A particle in a polyomino of 22 squares

· · · A · B ·
· · · C D E ·
F G H I J K ·
L M N O P Q R
· S T · · U ·
· · V · · · ·

A to V are unit squares. Bound the lowest eigenvalue λ of the continuum −∇² in the lettered region, with ψ = 0 on its walls. How much does λ rise when one square is removed?

Bounds, including those on each rise, are rounded outwards (lower ones down, upper ones up). Gaps and rises come from the printed bounds.

Enlarging the region lowers λ, so the enclosing 7×6 box gives λ ≥ π²(1/49 + 1/36) ≥ 0.4755. Rounding it into a disc of the same area 22 also lowers it (Faber–Krahn), so λ ≥ 2.4048²π/22 ≥ 0.8258. Along a wall-to-wall chord of length ℓ, the kinetic energy is at least π²/ℓ² per unit probability. Summed over the axis-parallel chords through a point, 1/ℓ² is 1/49 + 1/25 = 74/1225 in Q; 1/36 + 1/25 = 61/900 in K; 1/49 + 1/16 = 65/784 in N and O; 1/36 + 1/16 = 13/144 in H and I; 1/49 + 1/9 = 58/441 in M and P; 1/36 + 1/9 = 5/36 in G and J; and no less in A, B, C, D, E, F, L, R, S, T, U and V. So λ ≥ 74π²/1225 ≥ 0.5962.

The inscribed 3×3 rectangle CDEIJKOPQ gives λ ≤ 2π²/9 ≤ 2.194. A better trial state mixes the normalized ground states of three rectangles, each extended by zero: u₁ on CDEIJKOPQ (3×3, level 2.194), u₂ on FGHIJKLMNOPQ (6×2, level 2.742) and u₃ on GHMNST (2×3, level 3.565). Where they overlap, (∫uᵢuⱼ, ∫∇uᵢ·∇uⱼ) is (0.486, 0.667) for u₁u₂; (0.502, 0.689) for u₂u₃. These are rounded to the safe side, and ψ = 10u₁ + 5u₂ + u₃ has ∫ψ² ≥ 179.62 and ∫|∇ψ|² ≤ 365.105, so λ ≤ 2.033.

Hersch's method gives each shared edge its own number p, and adds p∫ψ² over that edge to the energy on one side and −p∫ψ² on the other, which changes nothing in total. Each square then separates into intervals with these Robin coefficients at their ends (∞ at walls), and λ is at least the lowest square's level. The table gives each interval's two coefficients and its ground state, with rounded constants and coordinates measured within the square, and adds up the exact levels, each rounded down.

square | x ends: ground state | y ends: ground state | level ≥
A | (∞, ∞): sin(πx) | (−2.89, ∞): sinh(2.87(1−y)) | 9.869 − 8.246 = 1.623
B | (∞, ∞): sin(πx) | (−2.89, ∞): sinh(2.87(1−y)) | 9.869 − 8.246 = 1.623
C | (∞, 0.03): sin(1.59x) | (−1.1, 2.89): sinh(0.942(1−y) + 0.34) | 2.527 − 0.889 = 1.638
D | (−0.03, 0.54): cos(0.648x + 0.046) | (−0.56, ∞): sin(1.10(1−y)) | 0.420 + 1.209 = 1.629
E | (−0.54, ∞): sin(1.12(1−x)) | (−0.57, 2.89): sin(0.612(1−y) + 0.21) | 1.259 + 0.375 = 1.634
F | (∞, −0.94): sin(0.422x) | (−0.46, ∞): sin(1.21(1−y)) | 0.177 + 1.455 = 1.632
G | (0.94, −0.41): sin(0.350x + 0.36) | (−0.44, ∞): sin(1.23(1−y)) | 0.122 + 1.503 = 1.625
H | (0.41, −0.69): cosh(0.786x + 0.58) | (−0.11, ∞): sin(1.50(1−y)) | −0.619 + 2.242 = 1.623
I | (0.69, −0.06): cos(0.695x − 0.78) | (0.29, 1.1): cos(1.07y − 0.27) | 0.483 + 1.137 = 1.620
J | (0.06, 0.7): cos(0.796x − 0.075) | (0.52, 0.56): cos(0.995y − 0.48) | 0.634 + 0.989 = 1.623
K | (−0.7, ∞): sin(0.921(1−x)) | (0.28, 0.57): cos(0.882y − 0.31) | 0.847 + 0.777 = 1.624
L | (∞, −1.5): sinh(1.29x) | (∞, 0.46): sin(1.82y) | −1.659 + 3.307 = 1.648
M | (1.5, −0.37): sin(0.644x + 0.41) | (0.97, 0.44): cos(1.10y − 0.72) | 0.414 + 1.213 = 1.627
N | (0.37, 0.23): cos(0.753x − 0.46) | (1.35, 0.11): cos(1.03y − 0.92) | 0.567 + 1.054 = 1.621
O | (−0.23, 0.04): cosh(0.461(1−x) + 0.087) | (∞, −0.29): sin(1.36y) | −0.213 + 1.851 = 1.638
P | (−0.04, 0.41): cos(0.560x + 0.071) | (∞, −0.52): sin(1.14y) | 0.314 + 1.309 = 1.623
Q | (−0.41, 2.89): sin(0.833(1−x) + 0.28) | (2.89, −0.28): sin(0.966y + 0.32) | 0.693 + 0.933 = 1.626
R | (−2.89, ∞): sinh(2.87(1−x)) | (∞, ∞): sin(πy) | −8.246 + 9.869 = 1.623
S | (∞, −0.42): sin(1.25x) | (∞, −0.97): sin(0.299y) | 1.551 + 0.089 = 1.640
T | (0.42, ∞): sin(1.80(1−x)) | (2.89, −1.35): sinh(1.27y + 0.47) | 3.240 − 1.612 = 1.628
U | (∞, ∞): sin(πx) | (∞, −2.89): sinh(2.87y) | 9.869 − 8.246 = 1.623
V | (∞, ∞): sin(πx) | (∞, −2.89): sinh(2.87y) | 9.869 − 8.246 = 1.623

Hence λ ≥ 1.620, set by I. Subdividing tightens this. Each row below uses the optimal p on its grid for the lower bound, and Rayleigh–Ritz with piecewise biquadratic functions for the upper one. Graded parts grow as 1:3:5:… from both ends.

parts per side | numbers p | functions | lower | upper | gap/upper | time
1 | 29 | 59 | 1.626 | 1.784 | 8.9% | 9 ms
2 equal | 146 | 293 | 1.688 | 1.768 | 4.5% | 20 ms
4 equal | 644 | 1289 | 1.725 | 1.762 | 2.1% | 60 ms
8 equal | 2696 | 5393 | 1.743 | 1.759 | 0.91% | 0.2 s
8 graded | 2696 | 5393 | 1.7493 | 1.7577 | 0.48% | 0.2 s
16 graded | 11024 | 22049 | 1.7550 | 1.7574 | 0.14% | 1.2 s

The certificate's 1.620 closes 85% of the gap between Faber–Krahn's 0.8258 and the upper bound 1.7574.

Removing a square can only raise λ. The same method encloses the new level, here for seven of the squares, favouring the well-occupied ones, beside the (uncertified) probability that each held before. Rises are measured from [1.7550, 1.7574].

removed | probability | lower | upper | rise
C, which cuts off A | 3.5% | 2.098 | 2.104 | 19% to 20%
D | 6.7% | 2.100 | 2.107 | 19% to 21%
H | 5.8% | 2.073 | 2.076 | 17% to 19%
I | 18% | 2.555 | 2.562 | 45% to 46%
J | 22% | 2.235 | 2.241 | 27% to 28%
N | 8.3% | 2.017 | 2.021 | 14% to 16%
O | 8.8% | 2.542 | 2.550 | 44% to 46%